Which of P, Q, G, T1 and T2 are needed: one C–C π bond and two C–H σ bonds of acrylonitrile with its C2–C3 bond stretched to 2.85 Å

Acrylonitrile (C₃H₃N, SMILES C=CC#N, with its heavy atoms numbered from the left), with its C2–C3 bond stretched from 1.41 to 2.85 Å. Bond lengths in Å: C1–C2 1.33; C1–H6, C2–H7 1.08. We keep 6 electrons in 6 localized RHF/6-31G orbitals, and freeze the other 22. Filled in the mean field: 1 = σ(C2–H7), 2 = σ(C1–H6), 3 = π(C1–C2). Empty: 4 = π*(C1–C2), 5 = σ*(C1–H6), 6 = σ*(C2–H7).

H = Σ h_pq E_pq + ½ Σ (pq|rs)(E_pq E_rs − δ_qr E_ps), where E_pq = a_p†a_q + b_p†b_q, and a and b annihilate up and down electrons. Our bounds are for this finite model, defined by these rounded integrals, with h_pq = h_qp, (pq|rs) = (qp|rs) = (rs|pq) and all others zero. Repulsion integrals under 2 were replaced by their mean field. All energies are in millihartree.
h11 = −2803, h22 = −2711, h33 = −2438, h44 = −2223, h55 = −1744, h66 = −1837, h12 = −15, h15 = 5, h16 = −209, h25 = −195, h26 = −5, h34 = 45, h56 = −39
(11|11) = 701, (11|22) = 253, (11|33) = 395, (11|44) = 395, (11|55) = 238, (11|66) = 644, (22|22) = 680, (22|33) = 372, (22|44) = 416, (22|55) = 637, (22|66) = 243, (33|33) = 461, (33|44) = 468, (33|55) = 355, (33|66) = 369, (44|44) = 502, (44|55) = 399, (44|66) = 369, (55|55) = 650, (55|66) = 231, (66|66) = 653
(13|13) = 27, (14|14) = 31, (16|16) = 158, (23|23) = 19, (24|24) = 30, (25|25) = 154, (34|34) = 145, (35|35) = 11, (36|36) = 14, (45|45) = 19, (46|46) = 18
(11|12) = 2, (11|15) = −10, (11|16) = 26, (11|25) = 27, (11|34) = −127, (11|56) = −8, (22|12) = −3, (22|15) = 3, (22|16) = 23, (22|25) = 10, (22|26) = −3, (22|34) = 110, (22|56) = −4, (33|16) = 77, (33|25) = 72, (33|26) = 3, (33|34) = −17, (33|56) = −2, (44|16) = 81, (44|25) = 90, (44|26) = 2, (44|34) = 12, (44|56) = −3, (55|12) = −3, (55|15) = 4, (55|16) = 21, (55|25) = −24, (55|26) = −2, (55|34) = 107, (55|56) = −4, (66|12) = 2, (66|15) = −8, (66|16) = −27, (66|25) = 25, (66|34) = −112, (66|56) = −7
(12|16) = −3, (13|14) = −28, (13|24) = 3, (13|36) = 17, (13|45) = 2, (13|46) = −19, (14|24) = −7, (14|36) = −18, (14|45) = −4, (14|46) = 21, (15|16) = −2, (15|34) = 4, (16|25) = 11, (16|26) = 2, (16|34) = −43, (16|56) = −2, (23|24) = 22, (23|35) = 12, (23|45) = 16, (24|35) = 15, (24|36) = 2, (24|45) = 21, (24|46) = −4, (25|34) = 36, (35|45) = 14, (36|46) = −16, (45|46) = −2

We want the energy E of the lowest singlet to within 2. In which order should the standard conditions be added, and which make others redundant? The variational 2-RDM (two-electron reduced density matrix) lower bound, or bootstrap, is a semidefinite program. Its unknowns are the one- and two-body moments (expectation values), and it minimizes ⟨H⟩ under conditions that the true state meets. The moments that it finds, the minimizer, need not be those of any state. They can be taken real, and averaged over spin rotations and the changes of orbitals' signs that leave H unchanged. They obey the sum rules ⟨N⟩ = 6, ⟨E_pq N⟩ = 6⟨E_pq⟩ and ⟨S²⟩ = 0, with ⟨b_p†a_q S₊⟩ = 0 since S₊ = Σ a_p†b_p annihilates a singlet. The usual conditions are ⟨O†O⟩ ≥ 0 for every O that removes two electrons (the P condition), adds two (Q) or moves one (G), and each splits into a singlet and a triplet block by the spin of O. We start with Q alone. We leave aside doublet T2, which is by far the largest block. At each step we try several further conditions, and keep the cheapest that meets the target, or else the cheapest that gains at least two thirds as much as the best.

For orbital 1, say, α1 = a1†a1, β1 = b1†b1, α1′ = 1 − α1, n1 = E11, m1 = 2 − n1, S1 is its spin, and z1, s1 and d1 project on zero, single and double occupation. A configuration lists the number of electrons in each orbital. The upper bound comes from a truncated configuration-interaction (CI) trial state, here CI in the configurations 222000, 220200, 022002, 202020, 121101, 211110, 020202, 200220, 221100, 202200, 022200 and 112011, at −10139.821. Its main configurations, with their weights rounded down, are 222000 93.4%, 220200 4.5%, 022002 0.71%, 202020 0.65%, 121101 0.26%, 211110 0.18%. We build several such states with the help of full CI, which is affordable here, and pick one with a small error. Full CI also guides the search, by showing how much is left to gain. Numbers are computed in floating point unless they are called proved. Proved bounds are rounded outwards. Unproved energies and gains can be off by 1 in their last digit, as we round them so that they add up. Working uses the printed numbers, an expectation value given without working uses the unrounded moments, and a 0 may be a small number rounded.

Step 1. Q alone gives −12882.435, which leaves a gap of 2742.614. We show a few of the moments, rounded, in units of 10⁻³. We mostly pick ones that differ a lot from the trial state's, or that a test below depends on.
moment | meaning | trial state | minimizer
d5 | σ*(C1–H6) doubly occupied | 7 | −1985
d6 | σ*(C2–H7) doubly occupied | 8 | −1988
n4 | electrons in π*(C1–C2) | 98 | 2000
n5n6 | electrons in σ*(C1–H6) times electrons in σ*(C2–H7) | 0 | 6932
S5·S6 | spin correlation of σ*(C1–H6) and σ*(C2–H7) | 0 | −2232
E52 | an electron from σ(C1–H6) to σ*(C1–H6) | −1 | −183
E61 | an electron from σ(C2–H7) to σ*(C2–H7) | 1 | −160
Against the trial state, the minimizer changes the terms of H that move no electrons by −2817.93. Among the others, it saves most on moving an electron from σ(C1–H6) to σ*(C1–H6) (−22.38), then an electron from σ(C2–H7) to σ*(C2–H7) (−16.47), then two electrons from σ(C2–H7) and σ(C1–H6) to σ*(C1–H6) and σ*(C2–H7) (−8.73).

To find the numbered tests, we scan thousands of simple inequalities at the minimizer, and pick a few that it breaks, favouring short ones with a large estimated gain.

(1) This tests a diagonal element of P on σ*(C2–H7), with u = a6b6.
⟨u†u⟩ = ⟨α6β6⟩ = ⟨d6⟩ = −1988, which is impossible. The trial state gives 7.5.

(2) This tests the spins and occupations of σ*(C1–H6) and σ*(C2–H7) with the G operators u = a5†a6 and v = b5†b6.
⟨u†u⟩ = ⟨α5′α6⟩ = ⟨½ n6 − ¼ n5n6 − ⅓ S5·S6⟩ = ½(−988) − ¼(6932) − ⅓(−2232) = −1483, which is already impossible
⟨v†v⟩ = ⟨β5′β6⟩ = ⟨½ n6 − ¼ n5n6 − ⅓ S5·S6⟩ = ½(−988) − ¼(6932) − ⅓(−2232) = −1483, which is already impossible
⟨u†v⟩ = ⟨a5†b6†b5a6⟩ = ⟨−⅔ S5·S6⟩ = −⅔(−2232) = 1488
For O = u − v, ⟨O†O⟩ = −1483 + (−1483) − 2(1488) = −5942, which is impossible. The trial state gives 17.8.

Erdahl's T1 condition is ⟨O†O + OO†⟩ ≥ 0 for any sum O of products of three annihilators. The three-body terms cancel. T2 is like T1, but for products of a creator followed by two annihilators. Doublet or quartet limits O to that spin.
A condition's cost is its number of Lagrange multipliers: one for an equation or inequality, and r(r + 1)/2 for each spin block with r rows, which makes 2034 for P, Q and G. Its least eigenvalue is that of its matrix at the current minimizer, in the moments' units, with a row for each distinct product of operators. Its gain is the rise in the bound when we add it and solve again.
condition | cost | least eigenvalue | gain
singlet P | 231 | −1997 | 2241.599
triplet P | 120 | −500 | 1715.119
singlet G | 666 | −5994 | 2722.115
triplet G | 666 | −2997 | 2556.219
doublet T1 | 2485 | −1998 | 2707.286
quartet T1 | 210 | −500 | 1713.674
quartet T2 | 4095 | −2997 | 2703.221
We keep singlet P, and the gap falls to 501.015.

Step 2.
moment | meaning | trial state | minimizer
m3 | holes in π(C1–C2) | 97 | 586
n4 | electrons in π*(C1–C2) | 98 | 587
E43 | an electron from π(C1–C2) to π*(C1–C2) | 20 | 35
E43n6 | an electron from π(C1–C2) to π*(C1–C2), times electrons in σ*(C2–H7) | 0 | 1343
E63E46 | electrons from π(C1–C2) to σ*(C2–H7) and from σ*(C2–H7) to π*(C1–C2) | 0 | −1353

(3) This tests the amplitude for moving an electron from π(C1–C2) to π*(C1–C2) with the T1 operators u = a1a3a6 and v = a1a4a6, writing (u,v) for ⟨u†v + vu†⟩.
(u,u) = ⟨α1α3α6 + α1′α3′α6′⟩ = ⟨½ n6 + ¼ m1m3 − ¼ m1n6 − ¼ m3n6 + ⅓ S1·S3 + ⅓ S1·S6 + ⅓ S3·S6⟩ = ½(43) + ¼(24) − ¼(84) − ¼(127) + ⅓(−16) + ⅓(−2) + ⅓(−21) ≈ −38, which is already impossible
(v,v) = ⟨α1α4α6 + α1′α4′α6′⟩ = ⟨½ m1 − ¼ m1n4 − ¼ m1n6 + ¼ n4n6 + ⅓ S1·S4 + ⅓ S1·S6 + ⅓ S4·S6⟩ = ½(43) − ¼(42) − ¼(84) + ¼(167) + ⅓(0) + ⅓(−2) + ⅓(18) ≈ 37
(u,v) = ⟨−a4†a3α1′ + a4†a3α6⟩ = ⟨−⅙ E43m1 + ⅙ E43n6 − ⅙ E41E13 − ⅙ E63E46⟩ = −⅙(−11) + ⅙(1343) − ⅙(1) − ⅙(−1353) = 451
For O = u − v, (O,O) = −38 + 37 − 2(451) = −903, which is impossible. The trial state gives 0.

(4) This tests the amplitude for moving an electron from π(C1–C2) to π*(C1–C2) with the G operators u = a3†a4, v = α5 and w = α6.
⟨u†u⟩ = ⟨α3′α4⟩ = ⟨¼ m3n4 − ⅓ S3·S4⟩ = ¼(1165) − ⅓(−5) ≈ 293
⟨v†v⟩ = ⟨α5⟩ = ⟨½ n5⟩ = ½(42) = 21
⟨w†w⟩ = ⟨α6⟩ = ⟨½ n6⟩ = ½(43) = 21.5
⟨u†v⟩ = ⟨a4†a3α5⟩ = ⟨⅙ E43n5 − ⅙ E53E45⟩ = ⅙(−1343) − ⅙(1350) ≈ −449
⟨u†w⟩ = ⟨a4†a3α6⟩ = ⟨⅙ E43n6 − ⅙ E63E46⟩ = ⅙(1343) − ⅙(−1353) ≈ 449
⟨v†w⟩ = ⟨α5α6⟩ = ⟨¼ n5n6 + ⅓ S5·S6⟩ = ¼(−45) + ⅓(−15) = −16.25
For O = 4u + 3v − 3w, ⟨O†O⟩ = 16(293) + 9(21) + 9(21.5) + 24(−449) − 24(449) − 18(−16.25) = −16189, which is impossible. The trial state gives 909.

condition | cost | least eigenvalue | gain
triplet P | 120 | −438 | 422.846
singlet G | 666 | −1318 | 485.777
triplet G | 666 | −219 | 401.247
doublet T1 | 2485 | −667 | 492.832
quartet T1 | 210 | −453 | 436.690
quartet T2 | 4095 | −669 | 493.089
We keep triplet P, and the gap falls to 78.169.

Step 3.
moment | meaning | trial state | minimizer
d4 | π*(C1–C2) doubly occupied | 46 | 79
n4 | electrons in π*(C1–C2) | 98 | 102
m1m2 | holes in σ(C2–H7) times holes in σ(C1–H6) | 0 | 262
n5n6 | electrons in σ*(C1–H6) times electrons in σ*(C2–H7) | 0 | 265
E43 | an electron from π(C1–C2) to π*(C1–C2) | 20 | 30
With K = n4 + n5 + n6 electrons excited, ⟨K(K − 1)⟩/⟨K⟩ would be 1 for double excitations alone. It is 1.04 in the trial state and 4.18 in the minimizer, whose excitations come in larger bunches.

(5) The spin of π*(C1–C2) can't pair fully with σ(C1–H6) and σ*(C2–H7) at once. They have spin j ≤ 1, and its product with a spin ½ is at least −(j + 1)/2. So S4·(S2 + S6) ≥ −s4.
⟨s4 + S2·S4 + S4·S6⟩ = −57 + 13 + 7 = −37, which is impossible. The trial state gives 3.2.

(6) This tests the spins and occupations of π*(C1–C2) with the G operators u = α4 and v = β4.
⟨u†u⟩ = ⟨α4⟩ = ⟨½ n4⟩ = ½(102) = 51
⟨v†v⟩ = ⟨β4⟩ = ⟨½ n4⟩ = ½(102) = 51
⟨u†v⟩ = ⟨α4β4⟩ = ⟨d4⟩ = 79
For O = u − v, ⟨O†O⟩ = 51 + 51 − 2(79) = −56, which is impossible. The trial state gives 4.9.

condition | cost | least eigenvalue | gain
singlet G | 666 | −301 | 66.898
triplet G | 666 | −47 | 8.992
doublet T1 | 2485 | −125 | 69.986
quartet T1 | 210 | −51 | 13.844
quartet T2 | 4095 | −142 | 70.243
The last addition has cut the gain of triplet G from 401.247 to 8.992. We keep singlet G, and the gap falls to 11.271.

Step 4. The unit is now 10⁻⁴.
moment | meaning | trial state | minimizer
z1 | σ(C2–H7) empty | 77 | 121
m3n6 | holes in π(C1–C2) times electrons in σ*(C2–H7) | 43 | 428
n4n6 | electrons in π*(C1–C2) times electrons in σ*(C2–H7) | 43 | 445
E61² | a pair from σ(C2–H7) to σ*(C2–H7) | −1716 | −2133
E42E53 | electrons from σ(C1–H6) to π*(C1–C2) and from π(C1–C2) to σ*(C1–H6) | −304 | −1443
Against the trial state, the minimizer changes the terms of H that move no electrons by +13.11. Among the others, it saves most on moving a pair from σ(C2–H7) to σ*(C2–H7) (−6.59), then a pair from σ(C1–H6) to σ*(C1–H6) (−5.94), then two electrons from σ(C2–H7) and π(C1–C2) to π*(C1–C2) and σ*(C2–H7) (−4.47).
⟨K(K − 1)⟩/⟨K⟩ is 2.35, against 1.04 in the trial state.

(7) This tests the amplitude for moving two electrons from σ(C1–H6) and π(C1–C2) to π*(C1–C2) and σ*(C1–H6) with the T2 operators u = b2†a2b4 and v = a5†a2a3.
(u,u) = ⟨α2β2′β4 + α2′β2β4′⟩ = ⟨½ m2 − z2 − ⅔ S2·S4⟩ = ½(211) − 112 − ⅔(7) ≈ −11.2, which is already impossible
(v,v) = ⟨α2α3α5′ + α2′α3′α5⟩ = ⟨1 − ½ m2 − ½ m3 − ½ n5 + ¼ m2m3 + ¼ m2n5 + ¼ m3n5 + ⅓ S2·S3 − ⅓ S2·S5 − ⅓ S3·S5⟩ = 10000 − ½(211) − ½(999) − ½(211) + ¼(380) + ¼(401) + ¼(367) + ⅓(−18) − ⅓(−16) − ⅓(5) ≈ 9574
(u,v) = ⟨a5†b4†b2a3⟩ = ⟨⅓ E42E53 + ⅙ E52E43⟩ = ⅓(−1443) + ⅙(−586) ≈ −579
For O = 18u + v, (O,O) = 324(−11.2) + 9574 + 36(−579) ≈ −14899, which is impossible. The trial state gives 5263.

(8) The spin of π(C1–C2) can couple to σ(C2–H7) only while that holds one electron, and S1·S3 is −¾ in a singlet and ¼ in a triplet. So S1·S3 ≥ −¾ s1.
⟨¾ s1 + S1·S3⟩ = ¾(−5) + (−29) ≈ −33, which is impossible. The trial state gives 1.4.

condition | cost | least eigenvalue | gain
triplet G | 666 | −279 | 5.948
doublet T1 | 2485 | −211 | 9.188
quartet T1 | 210 | −26 | 1.049
quartet T2 | 4095 | −290 | 9.430
We keep quartet T2, and the gap falls to 1.841.

That meets the target. Have later blocks made earlier ones redundant? We try without each, as long as one of P, Q and G stays whole to keep the moments bounded.
without | cost saved | gap
singlet Q | 231 | 2.541
triplet Q | 120 | 1.841
singlet P | 231 | 3.244
triplet P | 120 | 1.841
singlet G | 666 | 7.926
quartet T2 | 4095 | 11.271
We drop triplet Q, the most costly that the target can spare.

without | cost saved | gap
singlet Q | 231 | 2.549
singlet G | 666 | 7.926
quartet T2 | 4095 | 12.892
The target needs each of these.

T2′ extends T2 by letting each of its two squares add its own single annihilators, on any of the same orbitals, to O.
We are left with singlet Q, singlet P, triplet P, singlet G and quartet T2, which cost 5343 and leave 1.841. For comparison, P, Q and G leave 5.323, and all nine blocks leave 1.111. Adding all of T2′ to those, at a cost of 30201, would leave 0.752.

For the conditions that we kept, the Lagrange multipliers write H as a constant plus terms with nonnegative expectation values (a sum-of-squares certificate, too long to print). Rounding them and the trial state, checking in exact arithmetic and rounding the result outwards proves −10141.663 ≤ E ≤ −10139.821.
Evaluating the certificate in the trial state shows where the remaining gap is, rounded so as to add up: 0.171 in singlet Q, 0.195 in singlet P, 0.683 in singlet G and 0.792 in quartet T2. The other condition has under 0.001. Full CI gives −10140.529, so 0.708 of the gap is the trial state's own error.